Two-dimensional LiHe⁴⁺ at a bond length of 2, odd in x: a lower bound from the local energy, built term by term

An electron moves in the xz plane around two fixed nuclei on the z axis: A, of charge 3, at z = −1, and B, of charge 2, at z = 1. Its distances are a from A and b from B. E is the lowest level that is odd in x. In atomic units, without the constant Coulomb energy between A and B,
  H = −∇²/2 + V, with V = −3/a − 2/b.
A large variational calculation gives E ≈ −3.01421 (computed), and the continuum for this symmetry starts at 0. The task is to prove a lower bound without a basis set.

Use the elliptic coordinates λ = (a + b)/2 and μ = (a − b)/2, and let p = λ² − μ², so that λ ≥ 1, −1 ≤ μ ≤ 1 and V = μ/p − 5λ/p. The lowest state is unique and has no nodes beyond those that its symmetry forces, so it is χ times a function of λ and μ, where χ = x. As ∇²χ = 0, ∇²(χf) = χΔf, where Δf = ∇²f + 2∇χ·∇f/χ. Then
  |∇λ|² = (λ² − 1)/p, |∇μ|² = (1 − μ²)/p, ∇λ·∇μ = 0, Δλ = 3λ/p, Δμ = −3μ/p.

The local energy of φ = χ exp(−S) is
  W = Hφ/φ = V + ΔS/2 − |∇S|²/2.
For any state ψ of this form, integration by parts gives ⟨ψ|H − W|ψ⟩ = ∫|∇ψ − ψ∇φ/φ|²/2 ≥ 0, so E ≥ inf W (Barta's inequality). Here S must be finite inside the region. It may have cusps, but no kink across a line, which would add a delta function to W. W is concave in the coefficients of S, so optimizing them is a convex problem with one constraint for each configuration, and only a few constraints are active. Adding a multiple of f to S changes W at the rate Δf/2 − ∇S·∇f. It can raise the best bound by at most its coefficient times the sum of these rates, weighted by the active constraints' Lagrange multipliers. Limits are for ε → 0⁺. Where W diverges, the constraint is that its leading coefficient is not negative, and the rates are those of that coefficient. The rates use the printed coefficients. Multipliers and optimized values are only computed. The multipliers add up to 1, apart from those where W diverges, and negligible ones are left out. “Proved” means that W ≥ the bound, with its denominators cleared, was verified rigorously for all configurations by Bernstein subdivision. Proved bounds are rounded down, and the gaps and their percentages come from the bounds and E as printed.

Start with S = αλ + βμ, for which
  W = −α²(λ² − 1)/(2p) − β²(1 − μ²)/(2p) + (3α − 10)λ/(2p) + (2 − 3β)μ/(2p).
With β = 0.67 and α = 3.34, E ≥ −5.6 is proved, which leaves a gap of 2.6 to the computed E.
At the optimum, the active constraints are:
  (1) λ = 2, μ = 1 (on the axis, 1.0 from B): W = −α²/2 + α − β/2 − 3, multiplier 1
  (2) λ = 1, μ = ε − 1 (at A): εW → 3α/4 + 3β/4 − 3, multiplier 1.9
  (3) λ = 1 + ε, μ = 1 (at B): εW → 3α/4 − 3β/4 − 2, multiplier 1.2
Constraint (1) lies on μ = 1, where
  W = −α²/2 + (2 − 3β)/(2(λ² − 1)) + (3α − 10)λ/(2(λ² − 1)).

Each new term comes from a scan of simple ones, with constants sized from the variational wave function. Every candidate in turn is added, with all the coefficients roughly optimized, and one is picked by how much of the gap it closes, with a penalty for a long Δf. The other candidates shown are sampled afterwards, favouring those that gain, but leaving out any that beat it or nearly tie. Pairs of the candidates shown are tried too, though some may be skipped. A pair is kept only if it looks clearly better than those tried that include the term picked and have no tiny coefficient. The search also tries dropping a term that it added earlier, or changing any constant in it. These tries are reported only when they are adopted.

Round 1. About 40 candidates are tried for a term γf, including these:
  f = ln(0.3 + λ + μ), Δf = (3(λ − μ)/(0.3 + λ + μ) + (μ² − λ²)/(0.3 + λ + μ)²)/p.
  f = ln(λ² + μ²), Δf = 4(1 + λ² + μ²)/(λ² + μ²)².
  f = λμ², Δf = λ(2 − 5μ²)/p.
  f = μ³, Δf = 3(2μ − 5μ³)/p.
  f = ln(3 + μ), Δf = ((μ² − 1)/(3 + μ)² − 3μ/(3 + μ))/p.
  f = ln(1 + μ²), Δf = (2(1 − 4μ²)/(1 + μ²) + 4(μ⁴ − μ²)/(1 + μ²)²)/p.
With all the coefficients optimized again:
  f | rates at (1), (2), (3) | weighted sum | best γ | bound
  ln(0.3 + λ + μ) | −0.91, 5, 0 | 8.6 | no gain (meaning under about 1% of what is left to gain)
  ln(λ² + μ²) | −2.2, 0, 0 | −2.2 | no gain
  λμ² | −4.3, −0.75, −0.75 | −6.6 | −0.79 | −3.67
  μ³ | −1.5, 2.25, −2.25 | 0.075 | no gain
  ln(3 + μ) | −0.13, 0.38, −0.19 | 0.36 | 11 | −3.33
  ln(1 + μ²) | −0.5, −0.75, −0.75 | −2.8 | −1.1 | −3.18
Keep ln(1 + μ²), so that S = αλ + βμ + γ ln(1 + μ²).
With γ = −1.11, β = 0.66 and α = 2.3, E ≥ −3.183 is proved, which leaves a gap of 0.17.
At the optimum, the active constraints are:
  (1) λ = 1.38, μ = −0.27 (1.1 from A): multiplier 0.73
  (2) λ = 1.38, μ = −1 (on the axis, 0.38 from A): multiplier 0.22
  (3) λ = 1.38, μ = 1 (on the axis, 0.38 from B): multiplier 0.05
Constraint (2) lies on μ = −1, where
  W = −α²/2 + (3β − 3γ − 2)/(2(λ² − 1)) + (3α − 10)λ/(2(λ² − 1)).

Round 2. About 40 candidates are tried for a term δf, including these:
  f = μ²/(5 + λ), Δf = (2(1 − 4μ²)/(5 + λ) − 3λμ²/(5 + λ)² + 2μ²(λ² − 1)/(5 + λ)³)/p.
  f = ln(λ² + μ²).
  f = λ², Δf = 2(4λ² − 1)/p. It makes ε²W → −2δ² at λ = 1/ε + 1, μ = 0, so δ = 0.
  f = μ⁶, Δf = 6(5μ⁴ − 8μ⁶)/p.
With all the coefficients optimized again:
  f | rates at (1), (2), (3) | weighted sum | best δ | bound
  μ²/(5 + λ) | 0.11, −0.52, −0.52 | −0.060 | −1.6 | −3.119
  ln(λ² + μ²) | 0.11, −1.3, −1.3 | −0.27 | −0.046 | −3.172
  μ⁶ | 0.044, −10, −10 | −2.7 | −0.043 | −3.111
Keep μ⁶, so that S = αλ + βμ + γ ln(1 + μ²) + δμ⁶.
With δ = −0.04, γ = −0.96, β = 0.71 and α = 2.25, E ≥ −3.113 is proved, which leaves a gap of 0.099.
At the optimum, the active constraints are:
  (1) λ = 1.39, μ = −0.81 (0.58 from A): multiplier 0.48
  (2) λ = 1.39, μ = −0.3 (1.1 from A): multiplier 0.48
  (3) λ = 1.4, μ = 1 (on the axis, 0.40 from B): W = −α²/2 + 35α/16 − 25β/16 − 25γ/16 − 75δ/8 − 25/4, multiplier 0.04

Round 3. About 35 candidates are tried for a term ηf, including these:
  f = ln(1.2 − μ²), Δf = (2(4μ² − 1)/(1.2 − μ²) + 4(μ⁴ − μ²)/(1.2 − μ²)²)/p.
  f = ln(3 − μ²), Δf = (2(4μ² − 1)/(3 − μ²) + 4(μ⁴ − μ²)/(3 − μ²)²)/p.
  f = λ/(2 + λ), Δf = (3λ/(2 + λ) + (2 − 5λ²)/(2 + λ)² + 2(λ³ − λ)/(2 + λ)³)/p.
  f = μ/(0.5 + λ), Δf = (−3μ/(0.5 + λ) − 3λμ/(0.5 + λ)² + 2μ(λ² − 1)/(0.5 + λ)³)/p.
  f = λμ, Δf = 0.
  f = 1/λ, Δf = −(2/λ³ + 1/λ)/p.
  f = μ⁴/λ², Δf = 6(2μ²/λ² − μ⁴/λ⁴ − 4μ⁴/λ²)/p.
With all the coefficients optimized again:
  f | rates at (1), (2), (3) | weighted sum | best η | bound
  ln(1.2 − μ²) | −0.25, −0.72, 16 | 0.17 | 0.016 | −3.109
  ln(3 − μ²) | 0.156, −0.256, 1.56 | 0.014 | 0.29 | −3.108
  λ/(2 + λ) | −0.039, −0.027, −0.062 | −0.034 | −1.0 | −3.078
  μ/(0.5 + λ) | 0.17, −0.22, −0.66 | −0.050 | −0.10 | −3.108
  λμ | 0.682, −0.509, −2.25 | −0.0070 | no gain
  1/λ | 0.28, 0.19, 0.40 | 0.24 | 0.11 | −3.087
  μ⁴/λ² | 0.27, 0.16, −2.4 | 0.11 | 0.016 | −3.110
Keep λ/(2 + λ), so that S = αλ + βμ + γ ln(1 + μ²) + δμ⁶ + ηλ/(2 + λ).
With η = −1, δ = −0.04, γ = −0.943, β = 0.716 and α = 2.423, E ≥ −3.079 is proved, which leaves a gap of 0.065.
At the optimum, the active constraints are:
  (1) λ = 1.9, μ = −0.3 (1.6 from A): multiplier 0.49
  (2) λ = 1.2, μ = −0.81 (0.39 from A): multiplier 0.3
  (3) λ = 1.22, μ = −0.3 (0.92 from A): multiplier 0.19
  (4) λ = 1.25, μ = 1 (on the axis, 0.25 from B): multiplier 0.02

Round 4. About 35 candidates are tried for a term ζf, including these:
  f = ln(1.2 + μ), Δf = ((μ² − 1)/(1.2 + μ)² − 3μ/(1.2 + μ))/p.
  f = 1/(1.2 + μ), Δf = (3μ/(1.2 + μ)² + 2(1 − μ²)/(1.2 + μ)³)/p.
  f = ln(2 + λ² − μ²), Δf = (4(λ² − μ² − λ⁴ + μ⁴)/(2 + λ² − μ²)² − 4(1 − 2λ² − 2μ²)/(2 + λ² − μ²))/p.
  f = μ²/(5 + λ).
  f = ln(0.5 + μ²), Δf = (2(1 − 4μ²)/(0.5 + μ²) + 4(μ⁴ − μ²)/(0.5 + μ²)²)/p.
  f = ln(λ² + μ²).
One more from the sample is left out, because its weighted sum of rates is unreliable.
With all the coefficients optimized again:
  f | rates at (1), (2), (3), (4) | weighted sum | best ζ | bound
  ln(1.2 + μ) | −0.37, 0.59, −0.94, −1.2 | −0.21 | −0.16 | −3.062
  1/(1.2 + μ) | 0.59, 2.2, 1.5, 0.55 | 1.2 | 0.015 | −3.065
  ln(2 + λ² − μ²) | −0.72, 1.1, 0.11, 3.1 | 0.060 | no gain
  μ²/(5 + λ) | 0.0560, −0.153, 0.150, −0.877 | −0.0075 | no gain
  ln(0.5 + μ²) | 0.50, −1.2, 1.3, −3.6 | 0.06 | 0.091 | −3.076
  ln(λ² + μ²) | −1.0, 0.56, 1.2, −1.1 | −0.12 | no gain
Keep ln(1.2 + μ), so that S = αλ + βμ + γ ln(1 + μ²) + δμ⁶ + ηλ/(2 + λ) + ζ ln(1.2 + μ).
With ζ = −0.16, η = −1.03, δ = −0.116, γ = −0.9, β = 1.016 and α = 2.42, E ≥ −3.064 is proved, which leaves a gap of 0.050.
At the optimum, the active constraints are:
  (1) λ = 1.97, μ = −0.22 (1.8 from A): multiplier 0.36
  (2) λ = 1.23, μ = −0.82 (0.41 from A): multiplier 0.31
  (3) λ = 1.22, μ = −0.22 (1.0 from A): multiplier 0.24
  (4) λ = 2, μ = −1 (on the axis, 1.0 from A): multiplier 0.06
  (5) λ = 1.22, μ = 0.89 (0.33 from B): multiplier 0.03

Round 5. About 30 candidates are tried for a term κf, including these:
  f = 1/(1.2 + μ).
  f = μ⁵, Δf = 5(4μ³ − 7μ⁵)/p.
  f = μ⁴/λ².
  f = 1/λ², Δf = −6/(λ⁴p).
  f = ln(3 + λ + μ), Δf = (3(λ − μ)/(3 + λ + μ) + (μ² − λ²)/(3 + λ + μ)²)/p.
  f = ln(3 − μ²).
With all the coefficients optimized again:
  f | rates at (1), (2), (3), (4), (5) | weighted sum | best κ | bound
  1/(1.2 + μ) | 0.49, 1.7, 1.3, −13, 0.45 | 0.25 | 0.0055 | −3.061
  μ⁵ | −0.029, −0.37, −0.077, 2.5, −3.6 | −0.10 | −0.020 | −3.061
  μ⁴/λ² | 0.022, −0.15, 0.15, 0.010, −2.6 | −0.080 | no gain
  1/λ² | 0.40, −0.10, −0.11, 0.51, −0.23 | 0.11 | no gain
  ln(3 + λ + μ) | −0.268, 0.434, −0.0479, −0.229, −0.165 | 0.0079 | no gain
  ln(3 − μ²) | −0.12, 0.29, −0.32, 0.5, 1.2 | 0.036 | 0.43 | −3.052
Keep ln(3 − μ²), so that S = αλ + βμ + γ ln(1 + μ²) + δμ⁶ + ηλ/(2 + λ) + ζ ln(1.2 + μ) + κ ln(3 − μ²).
With κ = 0.4, ζ = −0.17, η = −1.03, δ = −0.084, γ = −0.71, β = 1.053 and α = 2.414, E ≥ −3.054 is proved, which leaves a gap of 0.040.

In all, S = 2.414λ + 1.053μ − 0.71 ln(1 + μ²) − 0.084μ⁶ − 1.03λ/(2 + λ) − 0.17 ln(1.2 + μ) + 0.4 ln(3 − μ²)
gives E ≥ −3.054. The gap is 1.5% of the first one, and 1.3% of the binding energy. Optimized, all the terms give −3.052, and leaving out one that was added earlier would give:
  without ln(1 + μ²): −3.112
  without μ⁶: −3.070
  without λ/(2 + λ): −3.086
  without ln(1.2 + μ): −3.075